Casimir inequalities for the spin-(3/2, ½, ½, ½, ½) Heisenberg chain of corner-sharing hexagons

Each cell n ∈ ℤ has spins aₙ, bₙ, cₙ, dₙ and fₙ of lengths 3/2, ½, ½, ½ and ½ (ħ = 1), and

H = Σₙ [aₙ·bₙ + aₙ·cₙ + dₙ·aₙ₊₁ + fₙ·aₙ₊₁ + 2 (bₙ·dₙ + cₙ·fₙ)].

Bound the ground-state energy per cell, e, in exact rationals by adding angular momenta.

Bounds and percentage ranges are rounded outwards (lower ends down, upper ends up). The gap and percentages come from the printed bounds.

Averaged over n, let x = ⟨aₙ·bₙ + aₙ·cₙ + dₙ·aₙ₊₁ + fₙ·aₙ₊₁⟩/4 and y = ⟨bₙ·dₙ + cₙ·fₙ⟩/2, so that e = 4x + 4y. A block here is two groups of spins, with one coupling inside each and one between them. The pairs in a group of total length A add up to [A(A + 1) − Σs(s + 1)]/2, and groups of lengths A ≥ B have a scalar product in [−B(A + 1), AB]. A block's lowest level, averaged over its images under the lattice's symmetries, is a linear inequality on the means, and a linear program combines these.

Single bonds give x ≥ −5/4 and y ≥ −3/4, so e ≥ −5 − 3 = −8.

Blocks of three spins:
- b₁·(a₁ + d₁) ≥ −½×(2 + 1), so x + y ≥ −3/2 (the last optimum had −2).
Then e = 4(x + y) ≥ −6. An optimal point is x = −5/4, y = −1/4. Such blocks of four, five or six gain nothing in x and y alone.

All two-group blocks of up to six among seven consecutive spins (ordered a₁, b₁, c₁, d₁, f₁, a₂, …), with 12 unknowns, stay at −6.

From above, take products of blocks in which two groups at full length are coupled to their least total spin. The projection theorem gives the moments, and a bond between blocks has their product. Periods of 1 and 2 cells were searched.
- Single spins, repeated every two cells: point a₁, d₁, f₁, b₂, c₂ up and b₁, c₁, a₂, d₂, f₂ down. Then x = −3/4 and y = −1/4, so e ≤ −4.
- Pairs: nothing lower was found.
- Up to five spins, repeated every two cells: couple d₁ + f₁ + b₂ + c₂ (spin 2) with a₂ to total spin ½, pointing down, so that, for example, ⟨d₁·a₂⟩ = −9/8, ⟨dᶻ₁⟩ = −1/4 and ⟨aᶻ₂⟩ = 1/2; likewise d₂ + f₂ + b₃ + c₃ with a₃, pointing up. Then x = −9/8 and y = −1/16, so e ≤ −19/4 = −4.75.

Numerically, weighted clusters of 11 spins certify e ≥ −5.714 (0.2 s for the best cluster tried), and a matrix-product state of bond dimension 32 certifies e ≤ −5.580 (1 s). The gap between the rational bounds −6 and −19/4 is 1.25, about 22% of |e| ≈ 5.580. By the numerical bounds, the rational lower bound's own error is 22 to 34% of that gap.

The matrix-product state has x = −0.980 and y = −0.415 (uncertified).

With coupling J on the y bonds, e = 4x + 2Jy. Other blocks then matter too:
- a₂·(d₁ + f₁ + b₂ + c₂) ≥ −3/2×(2 + 1), so x ≥ −9/8.

J | optimal x, y | e ≥
0 to 2 | −9/8, −3/8 | −9/2 − (3/4)J
2 to 4 | −3/4, −3/4 | −3 − (3/2)J